17 particles with the Coulomb repulsion 1/r in a periodic 3D cell

17 identical classical particles lie in a periodic cell of volume 17, which is a 1 : 1 : √2 box. They and their images interact by v(r) = 1/r, in a uniform neutralizing background. Enclose e₀, the least value of the energy per particle e.

Bounds, including those on the frustration, are rounded outwards (lower ones down, upper ones up). Gaps come from the printed bounds.

The edges are 2.291, 2.291, 3.24, and the wave exp(2πik·x) with indices (n₁ n₂ n₃) has k² = q/10.495, where q = 2n₁² + 2n₂² + n₃². Take Ewald's split v = s + w with s = erfc(√π r)/r, and let a hat denote the Fourier transform. Then e = b + ½ Σ s(r) + ½ Σ m ŵ(k). The first sum is over a particle's partners and images, averaged over particles, and the second over k ≠ 0, with m = |Σ exp(2πik·x)|²/289. The constant is b = [−ŝ(0) − w(0)]/2 = −1.5. Both sums are nonnegative, and a particle's own images give 8.17×10⁻⁹, so e₀ ≥ −1.5000.

A Bravais lattice fits if its reciprocal basis has integer indices with determinant ±17. The best found are:
basis | q | first three r (partners) | ½ Σ s | ½ Σ m ŵ | e, at most
(2 −1 1) (1 2 1) (1 −1 −3) | 11, 11, 13 | 1.035 (2), 1.044 (2), 1.103 (2) | 0.03014 | 0.03404 | −1.4358
(2 −1 0) (1 0 3) (1 2 −2) | 10, 11, 14 | 0.924 (2), 1.119 (2), 1.127 (2) | 0.03623 | 0.03894 | −1.4248
(1 2 0) (1 0 3) (2 −1 −1) | 10, 11, 11 | 0.981 (2), 0.999 (2), 1.044 (2) | 0.0372 | 0.0418 | −1.4210
(0 2 −1) (1 0 3) (2 −1 −2) | 9, 11, 14 | 0.904 (2), 1.052 (2), 1.167 (2) | 0.0409 | 0.0450 | −1.4141
None of 304 numerical descents beats the first.

Following Delsarte and Yudin, move a function g(x) = Σ g_k cos(2πk·x)/17 from the first sum to the second. Both stay nonnegative if g lies below s summed over images and g_k ≥ −ŵ(k), and the bound rises by [g₀ − g(0)]/2. Linear programs find g, and Taylor bounds on boxes prove the inequality. Gaps are relative to the 0.0642 between b and the upper bound. Unused waves have g_k = 0, so their ½ Σ m ŵ is dropped, which is listed for the best trial on the same scale. The relaxed (dual) optimum can give an unused wave an impossible m ≤ −0.002, and the first with k² < 5.5 is named.
q up to | waves | lower bound | gap | dropped | violated | seconds
3 | 14 | −1.4970 | 95% | 53% | m(0 0 2) = −0.73 | 0.1
6 | 36 | −1.4791 | 67% | 53% | m(1 1 2) = −0.32 | 0.1
12 | 98 | −1.4626 | 42% | 18% | m(1 0 4) = −0.064 | 0.3
25 | 262 | −1.4438 | 12% | under 0.1% | m(2 1 4) = −0.0032 | 0.4
38 | 512 | −1.4430 | 11% | under 0.1% | m(3 3 2) = −0.11 | 1.1
51 | 774 | −1.4429 | 11% | under 0.1% | m(2 2 6) = −0.11 | 0.95
So −1.4429 ≤ e₀ ≤ −1.4358.

Some waves of the best certificate, with m averaged over those related by symmetry (uncertified; 0 means zero within the solvers' tolerance):
indices | number | q | k | ŵ | ŵ + g_k | m, relaxed | m, trial
(0 0 1) | 2 | 1 | 0.309 | 2.48 | 2.52 | 0 | 0
(1 0 0) | 4 | 2 | 0.437 | 0.918 | 0.935 | 0 | 0
(1 0 1) | 8 | 3 | 0.535 | 0.454 | 0.457 | 0 | 0
(1 0 2) | 8 | 6 | 0.756 | 0.0924 | 0.0793 | 0 | 0
(1 1 2) | 8 | 8 | 0.873 | 0.0381 | 0.0234 | 0 | 0
(2 0 0) | 4 | 8 | 0.873 | 0.0381 | 0.0195 | 0 | 0
(0 0 3) | 2 | 9 | 0.926 | 0.0251 | 0.0132 | 0 | 0
(2 0 1) | 8 | 9 | 0.926 | 0.0251 | 0.00940 | 0 | 0
(2 1 0) | 8 | 10 | 0.976 | 0.0167 | 0.0019 | 0 | 0
(1 0 3) | 8 | 11 | 1.024 | 0.0113 | 0.0022 | 0 | 0
(2 1 1) | 16 | 11 | 1.024 | 0.0113 | 0 | 0.035 | 0.25
(2 0 2) | 8 | 12 | 1.069 | 0.00767 | 0 | 0.56 | 0
(1 1 3) | 8 | 13 | 1.113 | 0.00525 | 0 | 0.030 | 0.25
(2 1 2) | 16 | 14 | 1.155 | 0.00361 | 0 | 0.16 | 0.13
(0 0 4) | 2 | 16 | 1.235 | 0.00174 | 0 | 0.77 | 0
(2 2 0) | 4 | 16 | 1.235 | 0.00174 | 0 | 0.55 | 0
(2 0 3) | 8 | 17 | 1.273 | 0.00121 | 0 | 0.078 | 0.25
(2 2 1) | 8 | 17 | 1.273 | 0.00121 | 0 | 0.072 | 0
(1 0 4) | 8 | 18 | 1.310 | 0.000848 | 0 | 0.060 | 0.25
(3 0 0) | 4 | 18 | 1.310 | 0.000848 | 0 | 0.11 | 0
(3 1 2) | 16 | 24 | 1.512 | 0.000106 | 0.0013 | 0 | 0.13
Over all waves, and from unrounded values, the trial's ½ Σ (ŵ + g_k) m is 27% of the gap, with 18% from (3 1 2), and its pairs' s − g is the rest.

The infinite bcc crystal has e = −1.44423. This cell provably frustrates it, by between 0.0013 and 0.0085 per particle.